A lower bound worked in full for glyoxylic acid (C₂H₂O₃) with C2–O3 at 2 Å, (4e, 4o)

The model geometry is planar Cs, with these bond lengths in Å: C1–O1 1.32; C1–O2 1.20; C1–C2 1.53; C2–O3 1.19; O1–H1 0.97; C2–H2 1.10. Angles: O1–C1–C2 113°, O2–C1–C2 123°, O3–C2–C1 125°, H2–C2–C1 112°, H1–O1–C1 112°. Dihedrals: O1–C1–C2–O3 0°, H1–O1–C1–C2 180°. From there C2–O3 is set to 2 Å, the pieces moving rigidly. H is the Coulomb Hamiltonian of 4 electrons in the 4 natural orbitals of a ¹A′ CASSCF/6-31G solution, with 17 inner orbitals (15 a′, 2 a″) kept full.

Orbitals (Cs labels; main atomic weights):
1 (a′): σ(C2–O3); O3 2p 56%, C2 2p 32%
2 (a″): π(C2–O3); O3 2p 56%, C2 2p 42%
3 (a″): π*(C2–O3); C2 2p 52%, O3 2p 45%
4 (a′): σ*(C2–O3); O3 2p 43%, C2 2p 37%

With E_pq = Σ_σ a†_pσ a_qσ, and leaving out the constant energy of the nuclei and inner orbitals, H = Σ h_pq E_pq + ½ Σ (pq|rs)(E_pq E_rs − δ_qr E_ps). The integrals below, rounded to whole millihartrees (mEh), define this finite model, whose lower bounds say nothing about the continuum. Those not related to them by permutation symmetry are zero.
h₁₁ = −1934, h₂₂ = −1728, h₃₃ = −1638, h₄₄ = −1705, h₁₄ = −179, h₂₃ = −276
(11|11) = 536, (22|22) = 464, (33|33) = 470, (44|44) = 572, (11|22) = 455, (11|33) = 449, (11|44) = 544, (22|33) = 462, (22|44) = 470, (33|44) = 472
(12|12) = 25, (13|13) = 19, (14|14) = 215, (23|23) = 221, (24|24) = 24, (34|34) = 27
(11|14) = 58, (11|23) = 81, (12|24) = −1, (12|34) = 24, (13|24) = 21, (13|34) = −3, (14|22) = 61, (14|23) = 180, (14|33) = 37, (14|44) = 48, (22|23) = 89, (23|33) = 57, (23|44) = 68, (24|34) = −2

Enclose its lowest singlet energy E by a trial state and a certificate short enough to check.

Energy bounds are rounded outwards (lower ones down, upper ones up), and floors on eigenvalues and the certificate's constant are rounded down. Gaps come from the printed energies.

The determinant Φ with occupations |2200⟩ has E₀ = 2h₁₁ + 2h₂₂ + (11|11) + (22|22) + 4(11|22) − 2(12|12) = −4554. These orthogonal functions have its spin:
E₃₂²Φ/2, with coupling to Φ (23|23) = 221, lies −2h₂₂ + 2h₃₃ − (22|22) + (33|33) − 4(11|22) + 4(11|33) + 2(12|12) − 2(13|13) = 174 above it
E₄₁²Φ/2, with coupling to Φ (14|14) = 215, lies −2h₁₁ + 2h₄₄ − (11|11) + (44|44) − 4(11|22) + 4(22|44) + 2(12|12) − 2(24|24) = 556 above it
E₃₁²E₄₂²Φ/4, with coupling to Φ 0
E₃₂E₄₁Φ, with squared norm 4 and coupling to Φ −2(13|24) + 4(14|23) = 678
On Φ and these, H − E₀ has the lower triangle [0; 221, 174; 215, 0, 556; 0, 215, 221, 744; 678, 672, 672, 678, 3158]. The coefficients 1, −0.56, −0.28, 0.23, −0.07 give E ≤ −4554 − 336.5046/1.4645 ≤ −4783.77. Full CI, which is numerically exact, gives E ≤ −4801.706, so the correlation energy E₀ − E is 247.706 mEh.

On 4 electrons, H is a sum over pairs of K = (h + h′)/3 + v, where h and h′ act on the pair's two electrons and v is their repulsion. A singlet has on average 3 singlet and 3 triplet pairs. Each costs at least K's lowest eigenvalue for its spin (the D condition). The normalized pair 11 has 2×(−1934)/3 + 536 = −753.3, and 12 has (−1934 − 1728)/3 + 455 ± 25. Here are K's blocks, as rounded lower triangles, each with a floor on its eigenvalues that was proved by exact elimination.
Singlet 11, 14, 22, 23, 33, 44: [−753.3; −2.4, −454.0; 25.0, −1.4, −688.0; 0, 45.0, −4.2, −439.0; 19.0, −4.2, 221.0, −49.5, −622.0; 215.0, −16.5, 24.0, −2.8, 27.0, −564.7] ≥ −895.7
Singlet 12, 13, 24, 34: [−740.7; −11.0, −722.7; 0.3, 204.0, −650.3; 201.0, −25.7, −26.0, −615.3] ≥ −897.2
Triplet 12, 13, 24, 34: [−790.7; −11.0, −760.7; −2.3, −156.0, −698.3; −159.0, 19.7, −22.0, −669.3] ≥ −904.3
Triplet 14, 23: [−884.0; 3.0, −881.0] ≥ −885.9
So E ≥ −3×897.2 − 3×904.3 = −5404.5, a gap of 243% of the correlation energy.

Holes give the Q condition. The full shell has the Fock elements F₁₁ = −1934 + 536 + 2×455 − 25 + 2×449 − 19 + 2×544 − 215 = 1239, F₂₂ = −1728 + 464 + 2×455 − 25 + 2×462 − 221 + 2×470 − 24 = 1240, F₃₃ = −1638 + 470 + 2×449 − 19 + 2×462 − 221 + 2×472 − 27 = 1331, F₄₄ = −1705 + 572 + 2×544 − 215 + 2×470 − 24 + 2×472 − 27 = 1573, F₁₄ = 127 and F₂₃ = 170, and the energy tr(h + F) = −1622. Its 4 holes have −F for h and the same repulsion, and form 3 singlet and 3 triplet pairs.
Singlet 11, 14, 22, 23, 33, 44: [−290.0; 22.2, −178.3; 25.0, −1.4, −362.7; 0, 45.0, 45.7, −174.0; 19.0, −4.2, 221.0, 0.5, −417.3; 215.0, 8.0, 24.0, −2.8, 27.0, −476.7] ≥ −621.5
Singlet 12, 13, 24, 34: [−346.3; 24.3, −388.7; 17.7, 204.0, −443.7; 201.0, −8.3, 9.3, −469.0] ≥ −632.2
Triplet 12, 13, 24, 34: [−396.3; 24.3, −426.7; −19.7, −156.0, −491.7; −159.0, 2.3, 13.3, −523.0] ≥ −636.7
Triplet 14, 23: [−608.3; 3.0, −616.0] ≥ −617.1
So E ≥ −1622 − 3×632.2 − 3×636.7 = −5428.7, a gap of 253%.

Subtracting squares first does better. Let γ_pq = ⟨E_pq⟩ and Γ_pq,rs = Σ_στ ⟨a†_pσ a†_qτ a_sτ a_rσ⟩ = Γ_qp,sr = Γ_rs,pq in a real state, so that ⟨H⟩ = Σ h_pq γ_pq + ½ Σ (pr|qs) Γ_pq,rs. ‖B‖² is ⟨B†B⟩ summed over any spin components, and P†_pq = a†_p↑a†_q↓ + a†_q↑a†_p↓ (one term if p = q).
s₁ = ‖E₁₄ + 0.68E₂₃ + 0.58E₃₂ + 0.45E₄₁‖² = 0.2025γ₁₁ + 0.3364γ₂₂ + 0.4624γ₃₃ + γ₄₄ + 1.2025Γ₁₄,₄₁ + 0.7988Γ₂₃,₃₂ + 0.9Γ₁₁,₄₄ + 1.772Γ₁₂,₄₃ + 1.882Γ₁₃,₄₂ + 0.7888Γ₂₂,₃₃
s₂ = ‖P†₁₃ + 0.48P†₂₄ + 0.38P†₁₂ + 0.04P†₃₄‖² = 2.7528 − 1.1444γ₁₁ − 0.3748γ₂₂ − 1.0016γ₃₃ − 0.232γ₄₄ − 0.4448γ₁₄ − 0.7984γ₂₃ + 0.1444Γ₁₂,₁₂ + 0.1444Γ₁₂,₂₁ + Γ₁₃,₁₃ + Γ₁₃,₃₁ + 0.2304Γ₂₄,₂₄ + 0.2304Γ₂₄,₄₂ + 0.0016Γ₃₄,₃₄ + 0.0016Γ₃₄,₄₃ + 0.76Γ₁₂,₁₃ + 0.3648Γ₁₂,₂₄ + 0.76Γ₁₂,₃₁ + 0.0304Γ₁₂,₃₄ + 0.3648Γ₁₂,₄₂ + 0.0304Γ₁₂,₄₃ + 0.96Γ₁₃,₂₄ + 0.08Γ₁₃,₃₄ + 0.96Γ₁₃,₄₂ + 0.08Γ₁₃,₄₃ + 0.0384Γ₂₄,₃₄ + 0.0384Γ₂₄,₄₃
s₃ = ‖P†₁₁ + 0.44P†₄₄ + 0.41P†₂₂ + 0.19P†₃₃‖² = 1.3978 − γ₁₁ − 0.1681γ₂₂ − 0.0361γ₃₃ − 0.1936γ₄₄ + 0.5Γ₁₁,₁₁ + 0.08405Γ₂₂,₂₂ + 0.01805Γ₃₃,₃₃ + 0.0968Γ₄₄,₄₄ + 0.41Γ₁₁,₂₂ + 0.19Γ₁₁,₃₃ + 0.44Γ₁₁,₄₄ + 0.0779Γ₂₂,₃₃ + 0.1804Γ₂₂,₄₄ + 0.0836Γ₃₃,₄₄
s₄ = ‖P†₁₂ + 0.38P†₃₄ − 0.3P†₁₃ − 0.18P†₂₄‖² = 2.5336 − 1.09γ₁₁ − 1.0324γ₂₂ − 0.2344γ₃₃ − 0.1768γ₄₄ + 0.588γ₁₄ + 0.7368γ₂₃ + Γ₁₂,₁₂ + Γ₁₂,₂₁ + 0.09Γ₁₃,₁₃ + 0.09Γ₁₃,₃₁ + 0.0324Γ₂₄,₂₄ + 0.0324Γ₂₄,₄₂ + 0.1444Γ₃₄,₃₄ + 0.1444Γ₃₄,₄₃ − 0.6Γ₁₂,₁₃ − 0.36Γ₁₂,₂₄ − 0.6Γ₁₂,₃₁ + 0.76Γ₁₂,₃₄ − 0.36Γ₁₂,₄₂ + 0.76Γ₁₂,₄₃ + 0.108Γ₁₃,₂₄ − 0.228Γ₁₃,₃₄ + 0.108Γ₁₃,₄₂ − 0.228Γ₁₃,₄₃ − 0.1368Γ₂₄,₃₄ − 0.1368Γ₂₄,₄₃
s₅ = ‖P†₂₂ + 0.4P†₃₃ + 0.33P†₂₃‖² = 1.3778 − 1.1089γ₂₂ − 0.2689γ₃₃ − 0.924γ₂₃ + 0.5Γ₂₂,₂₂ + 0.1089Γ₂₃,₂₃ + 0.1089Γ₂₃,₃₂ + 0.08Γ₃₃,₃₃ + 0.66Γ₂₂,₂₃ + 0.4Γ₂₂,₃₃ + 0.264Γ₂₃,₃₃
s₆ = ‖E₁₄ + 0.34E₃₂ + 0.34E₄₁ − 0.34E₃₃‖² = 0.1156γ₁₁ + 0.1156γ₂₂ + 0.1156γ₃₃ + γ₄₄ − 0.2312γ₂₃ + 1.1156Γ₁₄,₄₁ + 0.1156Γ₂₃,₃₂ + 0.1156Γ₃₃,₃₃ + 0.68Γ₁₁,₄₄ + 0.68Γ₁₂,₄₃ + 0.2312Γ₁₃,₄₂ − 0.9112Γ₁₃,₄₃ − 0.2312Γ₂₃,₃₃

In ⟨H⟩ − 161.8s₁ − 15s₂ − 41.2s₃ − 24s₄ − 63.3s₅ − 47.6s₆, these coefficients change:
constant: −2.7528×15 − 1.3978×41.2 − 2.5336×24 − 1.3778×63.3 ≥ −246.91
γ₁₁: −1934 − 0.2025×161.8 + 1.1444×15 + 41.2 + 1.09×24 − 0.1156×47.6 ≈ −1887.74
γ₂₂: −1728 − 0.3364×161.8 + 0.3748×15 + 0.1681×41.2 + 1.0324×24 + 1.1089×63.3 − 0.1156×47.6 ≈ −1680.41
γ₃₃: −1638 − 0.4624×161.8 + 1.0016×15 + 0.0361×41.2 + 0.2344×24 + 0.2689×63.3 − 0.1156×47.6 ≈ −1679.16
γ₄₄: −1705 − 161.8 + 0.232×15 + 0.1936×41.2 + 0.1768×24 − 47.6 ≈ −1898.7
γ₁₄: −358 + 0.4448×15 − 0.588×24 = −365.44
γ₂₃: −552 + 0.7984×15 − 0.7368×24 + 0.924×63.3 + 0.2312×47.6 ≈ −488.21
Γ₁₁,₁₁: 268 − 0.5×41.2 = 247.4
Γ₁₂,₁₂: 455 − 0.1444×15 − 24 ≈ 428.83
Γ₁₂,₂₁: 25 − 0.1444×15 − 24 ≈ −1.17
Γ₁₃,₁₃: 449 − 15 − 0.09×24 = 431.84
Γ₁₃,₃₁: 19 − 15 − 0.09×24 = 1.84
Γ₁₄,₄₁: 215 − 1.2025×161.8 − 1.1156×47.6 ≈ −32.67
Γ₂₂,₂₂: 232 − 0.08405×41.2 − 0.5×63.3 ≈ 196.89
Γ₂₃,₂₃: 462 − 0.1089×63.3 ≈ 455.11
Γ₂₃,₃₂: 221 − 0.7988×161.8 − 0.1089×63.3 − 0.1156×47.6 ≈ 79.36
Γ₂₄,₂₄: 470 − 0.2304×15 − 0.0324×24 ≈ 465.77
Γ₂₄,₄₂: 24 − 0.2304×15 − 0.0324×24 ≈ 19.77
Γ₃₃,₃₃: 235 − 0.01805×41.2 − 0.08×63.3 − 0.1156×47.6 ≈ 223.69
Γ₃₄,₃₄: 472 − 0.0016×15 − 0.1444×24 ≈ 468.51
Γ₃₄,₄₃: 27 − 0.0016×15 − 0.1444×24 ≈ 23.51
Γ₄₄,₄₄: 286 − 0.0968×41.2 ≈ 282.01
Γ₁₁,₂₂: 25 − 0.41×41.2 ≈ 8.11
Γ₁₁,₃₃: 19 − 0.19×41.2 ≈ 11.17
Γ₁₁,₄₄: 215 − 0.9×161.8 − 0.44×41.2 − 0.68×47.6 ≈ 18.88
Γ₁₂,₁₃: 162 − 0.76×15 + 0.6×24 = 165
Γ₁₂,₂₄: −2 − 0.3648×15 + 0.36×24 ≈ 1.17
Γ₁₂,₃₁: −0.76×15 + 0.6×24 = 3
Γ₁₂,₃₄: 42 − 0.0304×15 − 0.76×24 ≈ 23.3
Γ₁₂,₄₂: 122 − 0.3648×15 + 0.36×24 ≈ 125.17
Γ₁₂,₄₃: 360 − 1.772×161.8 − 0.0304×15 − 0.76×24 − 0.68×47.6 ≈ 22.23
Γ₁₃,₂₄: 48 − 0.96×15 − 0.108×24 ≈ 31.01
Γ₁₃,₃₄: −6 − 0.08×15 + 0.228×24 ≈ −1.73
Γ₁₃,₄₂: 360 − 1.882×161.8 − 0.96×15 − 0.108×24 − 0.2312×47.6 ≈ 27.5
Γ₁₃,₄₃: 74 − 0.08×15 + 0.228×24 + 0.9112×47.6 ≈ 121.65
Γ₂₂,₂₃: 178 − 0.66×63.3 ≈ 136.22
Γ₂₂,₃₃: 221 − 0.7888×161.8 − 0.0779×41.2 − 0.4×63.3 ≈ 64.84
Γ₂₂,₄₄: 24 − 0.1804×41.2 ≈ 16.57
Γ₂₃,₃₃: 114 − 0.264×63.3 + 0.2312×47.6 ≈ 108.29
Γ₂₄,₃₄: 136 − 0.0384×15 + 0.1368×24 ≈ 138.71
Γ₂₄,₄₃: −4 − 0.0384×15 + 0.1368×24 ≈ −1.29
Γ₃₃,₄₄: 27 − 0.0836×41.2 ≈ 23.56
Sharing each, unrounded, among its equal moments gives new integrals, and a new K.
Singlet 11, 14, 22, 23, 33, 44: [−763.69; −4.11, −750.81; 8.11, −1.41, −726.50; 0, 45.00, −18.75, −585.39; 11.17, −4.24, 64.84, −38.50, −672.06; 18.88, −18.25, 16.57, −2.83, 23.56, −701.78] ≥ −769.93
Singlet 12, 13, 24, 34: [−761.72; 2.63, −755.29; 2.26, 29.25, −707.51; 22.77, −0.95, −12.66, −700.60] ≥ −769.94
Triplet 12, 13, 24, 34: [−759.38; −0.37, −758.97; −1.09, 1.76, −747.04; 0.54, −0.78, −11.37, −747.62] ≥ −759.61
Triplet 14, 23: [−685.48; 3.00, −744.11] ≥ −744.27
So E ≥ −246.91 − 3×769.94 − 3×759.61 = −4835.56, a gap of 14%, and with the short trial state −4835.56 ≤ E ≤ −4783.77.

What each square buys, with the weights optimized afresh each time:
square | E ≥ with those up to it | E ≥ with all but it
s₁ | −4904.6 | −5378
s₂ | −4892.5 | −4854.8
s₃ | −4879.6 | −4856.6
s₄ | −4873.4 | −4868.5
s₅ | −4864.4 | −4872.3
s₆ | −4835.5 | −4864.4

A semidefinite program over all squares of aa, a†a† and a†a (DQG) certifies −4808.23 (a gap of 2.6%, in 0.01 s). Adding T1 and T2′, the sums of two squares of cubic operators whose three-electron terms cancel, gives −4803.004 (a gap of 0.52%, in 0.04 s).